O(4) quantum rotors on the kagome lattice

Each site of the infinite kagome lattice (corner-sharing triangles) has a unit vector n with 4 components, whose squared angular momentum L² has levels l(l + 2). A site has 4 neighbours.
H = ½ Σ L_i² − 3 Σ_⟨ij⟩ n_i·n_j.
Bound the ground-state energy per site, e.

Bounds are rounded outwards (lower ones down, upper ones up). Gaps come from the printed bounds.

Write the coupling as −6n·γn, where the matrix γ has 1/4 on bonds. Then −1 ≤ γ ≤ 1, and dropping L² gives e ≥ −6. Next give each bond the share |γ_ij| of its ends' kinetic energy. Its ground state is rotation invariant, and there it is |γ_ij| times the pendulum L² − 12 cos θ, with cos θ = n_i·n_j, which is tridiagonal on the zonal harmonics C_l, since cos θ C_l = ((l + 2)C_(l+1) + l C_(l−1))/(2l + 2). Its off-diagonal entries are negative, so putting any positive numbers in place of the C_l bounds it by the least ratio of a row's value to its C_l. Successive ratios C_l/C_(l−1) = 0.499, 0.33, 0.232, 0.211, 1, 1, … give at least −5.988. The shares add up to ½ per site, so e ≥ −2.994.

Completing a square gives L_i² ≥ div F_i − F_i² for any tangent field F_i. For a matrix B = b(γ), let F_i be the part of (Bn)_i tangent to the sphere, and s = n_i·(Bn)_i. Then L_i² ≥ 3(B_ii − s) + s² − (Bn)_i², and s² − 3s ≥ −9/4. What is left of H is a quadratic form in unit vectors, which its extreme eigenvalue bounds, so
e ≥ (3/2) tr b − 9/8 − ½ max(b² + 12γ),
with the trace taken per site and the maximum over −1 ≤ γ ≤ 1. Closed walks give tr γ² = 4/4² = 1/4, tr γ³ = 4/4³ = 1/16, tr γ⁴ = 28/4⁴, tr γ⁵ = 60/4⁵ and tr γ⁶ = 264/4⁶, while tr γ = 0.
b = 2.94 − 2.04γ has tr b = 2.94 and b² + 12γ = 8.6436 + 0.0048γ + 4.1616γ² ≤ 12.81, so e ≥ −3.120.
b = 3.45 − 2.03γ − γ² has tr b = 3.2 and b² + 12γ = 11.9025 − 2.007γ − 2.7791γ² + 4.06γ³ + γ⁴ ≤ 12.177, so e ≥ −2.414.
b = 3.48 − 1.78γ − 0.85γ² − 0.5γ³ has tr b = 3.23625 and b² + 12γ = 12.1104 − 0.3888γ − 2.7476γ² − 0.454γ³ + 2.5025γ⁴ + 0.85γ⁵ + 0.25γ⁶ ≤ 12.125, so e ≥ −2.334.
The spherical model's b = √(12 − 12γ) has tr b ≥ 3.3028 by Gauss quadrature, so e ≥ −2.171, which is the spin-wave energy less 9/8.

From above, independent rotors with |ψ|² = exp(κ cos θ) have ⟨cos θ⟩ = m(κ) = I₂(κ)/I₁(κ) and energy (3/8)κm − 6m². At κ = 5.7, m = 0.7511 and e ≤ −1.779. The bound from a Jastrow state, |ψ|² = exp(−0.38 × potential energy), is only −0.745. If |ψ|² is the distribution of the directions of correlated Gaussian vectors, the bound is only −1.483.

The table collects the lower bounds, by the degree of b. Gaps to −1.779 are relative to the best trial state's |e|, 1.779.
method | e ≥ | gap | seconds
single bonds | −2.994 | 68% | –
degree 1 | −3.120 | 75% | 0.002
degree 2 | −2.414 | 36% | 0.003
degree 3 | −2.334 | 31% | 0.004
degree 5 | −2.217 | 25% | 0.009
degree 8 | −2.183 | 23% | 0.04
square root | −2.171 | 22% | 0.04
So −2.171 ≤ e ≤ −1.779. Second-order perturbation theory gives −(2 × 9)/12 ≈ −1.500, above a trial state. Spin waves give −6 + 3/2 × 3.303 ≈ −1.05, above a trial state.

With the coupling scaled, and the better lower bound's gap relative to the size of the upper bound:
factor | e ≥ (bonds) | e ≥ (square root) | e ≤ | state | gap
1/8 | −0.0908 | −0.0338 | −0.0225 | Jastrow | 50%
1/4 | −0.332 | −0.144 | −0.082 | Jastrow | 76%
1/2 | −1.072 | −0.622 | −0.352 | Gaussian | 77%
2 | −7.48 | −6.12 | −5.61 | product | 9.1%
4 | −17.33 | −15.22 | −14.55 | product | 4.6%
16 | −82.00 | −77.31 | −76.15 | product | 1.5%